A biaxial molecular magnet of spin 9/2 in a field along its hard axis: bounds from sums of squares

A giant spin has the anisotropy D S_z² + E′(S_x² − S_y²), with D = −1 and E′ = 0.3, so that z is its easy axis and x its hard one. The Zeeman field is (12, 0, 0). On the 10 states of S = 9/2, with [S_x, S_y] = iS_z,
H = 0.3 S_x² − 0.3 S_y² − S_z² − 12 S_x.
Bound the lowest eigenvalue E.

Bounds are rounded outwards (lower ones down, upper ones up). Gaps and percentages come from the printed numbers, unless stated otherwise.

A coherent state along the unit vector n has ⟨S_x²⟩ = 18 n_x² + 2.25, so ⟨H⟩ = 5.4 n_x² − 5.4 n_y² − 18 n_z² − 54 n_x − 2.25. At n = (1, 0, 0), E ≤ −50.850. At the unrounded minimum the curvatures of ⟨H⟩/S are 1.600 and 7.200, so harmonic fluctuations would lower its −50.8500 by (√7.200 − √1.600)²/4, to −51.3529 (uncertified). With m the projection on the unrounded best n, the states m = 7/2 and 5/2 lie 4.40 and 10.7 above m = 9/2, and |⟨9/2|H|5/2⟩| ≈ 2.10. Mixing m ≥ 5/2 gives E ≤ −51.2473 and m ≥ 1/2 gives E ≤ −51.2663.

Berezin–Lieb. H is an integral over coherent-state projectors, which resolve the identity, of a function found by S_x → 5.5 n_x and S_x² → 5.5·6 n_x² − 2.75. So E is at least that function's minimum on the sphere. The function is 9.9 n_x² − 9.9 n_y² − 33 n_z² − 66 n_x + 2.75. Adding 33 (n² − 1) and completing squares, E ≥ 2.75 − 33 − 33²/42.9 ≥ −55.635.

Real squares. Adding 1 times the Casimir S_x² + S_y² + S_z² = 24.75 gives H + 24.75 = 1.3 S_x² + 0.7 S_y² − 12 S_x. Completing each square, E ≥ −24.75 − 6²/1.3 ≥ −52.443. Equality would need the sharp values S_x ≈ 4.62 and S_y = 0, against ΔS_y ΔS_z ≥ |⟨S_x⟩|/2 ≈ 2.31.

Complex squares are positive too, and bring in the commutators:
A = 1.391 S_x − 5.866, A†A = 1.934881 S_x² − 16.319212 S_x + 34.409956,
B = 0.091 S_z − 0.268 iS_y, B†B = 0.071824 S_y² + 0.008281 S_z² − 0.024388 S_x.
With 1.091 times the Casimir,
H + 27.00225 = 1.391 S_x² + 0.791 S_y² + 0.091 S_z² − 12 S_x = A†A/1.391 + B†B/0.091 + r S_y² − 5.866²/1.391,
where r = 0.791 − 0.268²/0.091 ≈ 0.0017 > 0. So E ≥ −27.00225 − 5.866²/1.391 ≥ −51.740.

Diagonalization gives E ≤ −51.266592, which is about 0.417 below the best coherent state's −50.8500. Gaps are shares of that 0.417. The ground state's unrounded moments give ⟨A†A/1.391⟩ ≈ 0.28, ⟨B†B/0.091⟩ ≈ 0.20 and ⟨r S_y²⟩ ≈ 0.0023. The harmonic estimate is too low by 21%. The best sums of squares of polynomials of degree d in the spin give these bounds, beside the (uncertified) moments of their dual solutions. Each row has its own certificate, which isn't printed, so d = 1 can beat the rounded squares above.
d | operators | E ≥ | gap | ⟨S_x²⟩ | ⟨S_y²⟩ | ⟨S_z²⟩ | ⟨S_x⟩ | time
1 | 4 | −51.738573 | 113% | 17.80 | 0.71 | 6.24 | 4.22 | 20 ms
2 | 9 | −51.266620 | 0.0067% | 19.71 | 1.32 | 3.72 | 4.42 | 50 ms
exact | – | −51.266593 | – | 19.71 | 1.32 | 3.72 | 4.42 | –

For other spins, with the linear terms multiplied by S/4.5, the energy, that scale and each method's gap are below. The row S = 9/2 uses the figures above, and the others unrounded ones.
S | E ≤ | scale | Berezin–Lieb | real squares | d = 1 | d = 2
2 | −10.872 | 0.106 | 2658% | 564% | 266% | ≤0.01%
9/2 | −51.266 | 0.417 | 1048% | 282% | 113% | 0.0067%
9 | −198.678 | 1.13 | 604% | 185% | 63% | 0.020%
18 | −781.273 | 2.77 | 413% | 137% | 37% | 0.029%